Ground-state bootstrap of two coupled Kerr oscillators and one linear mode with two-photon driving

Bosonic modes a, b and c have, with no cut-off on the number of quanta,
  H = a†²a² + b†²b² + 2(b†² + b²) + 2c†c − 0.5(a†b†a + a†ab) + 0.25(b†c + c†b).
Bound its lowest eigenvalue E₀ on both sides.

Bounds, including derived ones, are rounded outwards (lower ones down, upper ones up). Widths and growth factors come from the printed numbers, and keep two significant digits.

H conserves a†a. Means are taken in a ground state, averaged over all phase rotations that fix H and complex conjugation, so they are real. The equations of motion are
  [a, H] = 2a†a² − 0.5b†a − 0.5ab
  [b, H] = 2b†b² − 0.5a†a + 4b† + 0.25c
  [c, H] = 0.25b + 2c
Stationarity, ⟨[O, H]⟩ = 0, gives
  O = b: 2⟨b†b²⟩ − 0.5⟨a†a⟩ + 4⟨b⟩ + 0.25⟨c⟩ = 0
  O = c: 0.25⟨b⟩ + 2⟨c⟩ = 0
  O = b²: 4⟨b†b³⟩ − ⟨a†ab⟩ + 2⟨b²⟩ + 8⟨b†b⟩ + 0.5⟨bc⟩ + 4 = 0
  O = c²: 0.5⟨bc⟩ + 4⟨c²⟩ = 0
  O = a†ab: 2⟨a†b†ab²⟩ − 0.5⟨a†²a²⟩ + 4⟨a†ab⟩ + 0.25⟨a†ac⟩ − 0.5⟨a†a⟩ = 0
No operator lowers the ground energy, so ⟨O†[H, O]⟩ ≥ 0:
  O = a: −2⟨a†²a²⟩ + ⟨a†ab⟩ ≥ 0
  O = a†: 2⟨a†²a²⟩ − ⟨a†ab⟩ + 4⟨a†a⟩ − ⟨b⟩ ≥ 0
  O = b: −2⟨b†²b²⟩ + 0.5⟨a†ab⟩ − 4⟨b²⟩ − 0.25⟨c†b⟩ ≥ 0
  O = b†: 2⟨b†²b²⟩ − 0.5⟨a†ab⟩ + 4⟨b²⟩ + 4⟨b†b⟩ + 0.25⟨c†b⟩ ≥ 0
  O = a†b: 2⟨a†²b†a²b⟩ − 2⟨a†b†²ab²⟩ + 0.5⟨a†²a²b⟩ − ⟨a†b†ab²⟩ − 4⟨a†ab²⟩ + 4⟨a†b†ab⟩ − 0.25⟨a†c†ab⟩ − 2⟨b†²b²⟩ + ⟨a†ab⟩ − ⟨b†b²⟩ − 4⟨b²⟩ − 0.25⟨c†b⟩ ≥ 0

For a short certificate, H equals −4.54 + v†Gv, where the positive pivots of G's Gaussian elimination show that it is a sum of squares:
  v = (b², c, b†b, a†a, b, b†, 1), G = [0.9519, 0, 0, 0, −0.06, 0, 1.92; 0, 2, 0, 0, 0.25, 0, 0; 0, 0, 0.0481, 0, 0.0341, 0.0259, −0.125; 0, 0, 0, 1, −0.275, −0.225, −0.5; −0.06, 0.25, 0.0341, −0.275, 0.136, 0.08, −0.07; 0, 0, 0.0259, −0.225, 0.08, 0.0659, 0.0441; 1.92, 0, −0.125, −0.5, −0.07, 0.0441, 4.4741], pivots ≈ 0.95, 2.0, 0.048, 1.0, 0.0012, 0.0013, 0.022
So E₀ ≥ −4.54.

By themselves, squares O†O with O above weight 2 add nothing, since their leading terms can't cancel. They count in the rows that impose both ⟨O†O⟩ ≥ 0 and ⟨O†[H, O]⟩ ≥ 0. The weights are 1 for a and b and 2 for c. The table has the least and greatest ⟨H⟩ that the constraints allow, for all O up to a weight, from exactly checked semidefinite duals. The width between them is relative to 0.0607, the best upper bound's gain over the best coherent state, whose energy is about −4.0627.

constraints | free moments | lower | upper | width | seconds
squares only | 22 | −4.3634 | none | — | 0.07
both, weight 2 | 24 | −4.3634 | −2.2101 | 35 | 0.2
both, weight 3 | 69 | −4.1359 | −4.0612 | 1.2 | 1
both, weight 4 | 142 | −4.1233691 | −4.1017 | 0.36 | 7

A trial state with 18 oscillator states a mode gives E₀ ≤ −4.1233665. With constraints left out at weight 4, each bound's distance from the opposite end of the best interval, [−4.1233691, −4.1233665], grows by the factor in brackets:

restriction | lower | upper
O above weight 2 only annihilates | −4.3625 (×92000) | −4.0069 (×5.4)
O above weight 2 has at most one creation operator | −4.12395 (×220) | −4.0620 (×2.8)
no O above weight 2 mixes modes | −4.1576 (×13000) | −4.0394 (×3.9)
⟨O†O⟩ only to weight 3 | −4.1270 (×1400) | −4.0747 (×2.2)

With ⟨H⟩ at most the trial state's energy, the constraints bound other means, beside uncertified values.

mean of | certified at weight 4 | an optimum with squares only
a†a | [0.99996, 1.00001] | 0.64
b†b | [1.99743, 1.99744] | 2.15
c†c | [0.02974, 0.02976] | 0.032
a†²a² | [−0.00001, 0.00001] | 0 within 10⁻⁴
a†b†ab | [1.99737, 1.99744] | 1.27

The best coherent state, rounded to a = 0, b = 1.4i and c = −0.2i, gives E₀ ≤ −4.0584. The ratio ⟨a†²a²⟩/⟨a†a⟩² is in [0, 0.0001], so the number distribution is narrower than Poisson's.